Three lower bounds compared for a three-term power-law potential in four dimensions

(a) A particle in four dimensions has H = −∇² + V with V = r²/10 − 4/r + 3/r² (ħ²/2m = 1). E₀ is its lowest energy. Bound E₀ by a solvable potential, by a factorization and by Temple's inequality.
(b) A particle in four dimensions has H = −∇² + V with V = r²/10 − 4/r + 7/r² (ħ²/2m = 1). E₀ is its lowest energy with angular momentum ℓ = 2. The rest is as in (a).

Bounds are rounded outwards (lower ones down, upper ones up), and energy variances are rounded up. Gaps, percentages and ratios of misses come from the rounded numbers as printed.

(a) The ground state has no node, so work among radial states. Here ∇²ψ = ψ″ + 3ψ′/r, with weight r³.

The Kratzer potential V₀ = 3/r² − 25/(4r) has levels eₙ = −625/(16(2n + 5)²). Since
  r(V − V₀ − 3/2) = r³/10 − 3r/2 + 9/4 = (r − 9/4)²(r/10 + 71/160) + (1/160)(r − 3/4)² ≥ 0
min–max gives E₀ ≥ −25/16 + 3/2 = −1/16.

For real W(r), integrating ‖ψ′ + Wψ‖² by parts gives H = A†A + U, with A = d/dr + W and U = V + div W − W², where div W = W′ + 3W/r (it is enough to treat ψ that vanish near r = 0). As A†A ≥ 0, E₀ ≥ inf U, and a number lies under U if the difference can be written with no negative term. With W = br + a, U = (1/10 − b²)r² − 2abr + 4b − a² + (3a − 4)/r + 3/r², and inf U is largest near a = 0.166 and b = 0.312. For W = 3r/10 + 1/5,
  div W = 6/5 + 3/(5r) and W² = 9r²/100 + 3r/25 + 1/25
  U = r²/100 − 3r/25 + 29/25 − 17/(5r) + 3/r²
  r²U = r⁴/100 − 3r³/25 + 29r²/25 − 17r/5 + 3 = (r − 2)²[(1/100)(r − 4)² + 11/20] + (9/100)(r − 4/3)² ≥ 0
so E₀ ≥ 0.

Let E₁ be the next level in this sector. The isotonic potential V₀ = 25r²/256 − 87/(256r²) has levels eₙ = (5/16)(4n + 29/8). Since
  r²(V − V₀ + 6/5) = 3r⁴/1280 + 6r²/5 − 4r + 855/256 = (1024/855)(r − 855/512)² + 3r⁴/1280 + 2r²/855 ≥ 0
min–max gives E₁ ≥ 305/128 − 6/5 = 757/640 > 7/6. If E₁ ≥ ρ, then (H − E₀)(H − ρ) ≥ 0, so a state of mean energy η < ρ and variance σ² gives Temple's bounds η − σ²/(ρ − η) ≤ E₀ ≤ η.

For ψ = (1 + r)φ with φ = r e^(−3r/2), Hψ = (r³/10 + r²/10 − 9r/4 + 17/4 − 3/(2r))φ. Averaging over the normalized φ², ⟨rⁿ⁺¹⟩/⟨rⁿ⟩ = (n + 6)/3, so ⟨1/r²⟩ = 9/20, ⟨1/r⟩ = 3/5, ⟨r⟩ = 2, ⟨r²⟩ = 14/3, ⟨r³⟩ = 112/9, ⟨r⁴⟩ = 112/3, ⟨r⁵⟩ = 1120/9 and ⟨r⁶⟩ = 12320/27. Then
  ‖ψ‖² = ⟨r² + 2r + 1⟩ = 14/3 + 4 + 1 = 29/3
  (ψ, Hψ) = ⟨r⁴/10 + r³/5 − 43r²/20 + 2r + 11/4 − 3/(2r)⟩ = 56/15 + 112/45 − 301/30 + 4 + 11/4 − 9/10 = 367/180
  ‖Hψ‖² = ⟨r⁶/100 + r⁵/50 − 11r⁴/25 + 2r³/5 + 449r²/80 − 777r/40 + 397/16 − 51/(4r) + 9/(4r²)⟩ = 616/135 + 112/45 − 1232/75 + 224/45 + 3143/120 − 777/20 + 397/16 − 153/20 + 81/80 = 3023/2700
so η = (367/180)/(29/3) = 367/1740 and σ² = (3023/2700)/(29/3) − (367/1740)² < 0.0714. Thus E₀ ≥ 367/1740 − 0.0714/(7/6 − 367/1740) > 0.136.

So 0.136 ≤ E₀ ≤ 0.211, a gap of 5.7% of the zero-point energy (1.31). Numerically (uncertified) E₀ ≈ 0.1792. On the same scale the lower bounds −0.063, 0.000 and 0.136 miss it by 18%, 14% and 3.3%, and the upper by 2.4%. Here Temple's inequality comes 0.1792/0.0432 ≈ 4.1 times closer than the factorization.

(b) Writing ψ = r²Yf(r), with Y a spherical harmonic, makes f a radial function in 8 dimensions, with ∇²f = f″ + 7f′/r and weight r⁷.

The Kratzer potential V₀ = 7/r² − 12/r has levels eₙ = −144/(2n + 9)². Since
  r(V − V₀ − 7/2) = r³/10 − 7r/2 + 8 = (r − 10/3)²(r/10 + 23/48) + (3/16)(r − 34/9)² ≥ 0
min–max gives E₀ ≥ −16/9 + 7/2 = 31/18.

For real W(r), integrating ‖f′ + Wf‖² by parts gives H = A†A + U, with A = d/dr + W and U = V + div W − W², where div W = W′ + 7W/r (it is enough to treat f that vanish near r = 0). With W = ar, U = (1/10 − a²)r² + 8a − 4/r + 7/r², and inf U is largest near a = 0.316. For W = 5r/16,
  div W = 5/2 and W² = 25r²/256
  U = 3r²/1280 + 5/2 − 4/r + 7/r²
  r²(U − 39/20) = 3r⁴/1280 + 11r²/20 − 4r + 7 = (r − 4)²(3r²/1280 + 3r/160 + 3/80) + (5/8)(r − 16/5)² ≥ 0
so E₀ ≥ 39/20 = 1.95.

The isotonic potential V₀ = 25r²/256 + 49/(64r²) has levels eₙ = (5/16)(4n + 33/4). Since
  r²(V − V₀ + 2/3) = 3r⁴/1280 + 2r²/3 − 4r + 399/64 = (256/399)(r − 399/128)² + 3r⁴/1280 + 10r²/399 ≥ 0
min–max gives E₁ ≥ 245/64 − 2/3 = 607/192 > 25/8.

For f = φ = r³ e^(−2r), (H + 4)f = (r²/10 + 22/r − 20/r²)φ. Averaging over the normalized φ², ⟨rⁿ⁺¹⟩/⟨rⁿ⟩ = (n + 14)/4, so ⟨1/r⁴⟩ = 32/2145, ⟨1/r³⟩ = 16/429, ⟨1/r²⟩ = 4/39, ⟨1/r⟩ = 4/13, ⟨r⟩ = 7/2, ⟨r²⟩ = 105/8 and ⟨r⁴⟩ = 1785/8. Then
  (f, (H + 4)f) = ⟨r²/10 + 22/r − 20/r²⟩ = 21/16 + 88/13 − 80/39 = 3763/624
  ‖(H + 4)f‖² = ⟨r⁴/100 + 22r/5 − 4 + 484/r² − 880/r³ + 400/r⁴⟩ = 357/160 + 77/5 − 4 + 1936/39 − 1280/39 + 2560/429 = 192293/5280
so η = −4 + 3763/624 = 1267/624 and σ² = 192293/5280 − (3763/624)² < 0.0529. Thus E₀ ≥ 1267/624 − 0.0529/(25/8 − 1267/624) > 1.982.

So 1.982 ≤ E₀ ≤ 2.031, a gap of 2.6% of the height above the bottom of the well (1.90). Numerically (uncertified) E₀ ≈ 2.0143. On the same scale the lower bounds 1.722, 1.950 and 1.982 miss it by 15%, 3.4% and 1.7%, and the upper by 0.88%. Here Temple's inequality comes 0.0643/0.0323 ≈ 2.0 times closer than the factorization.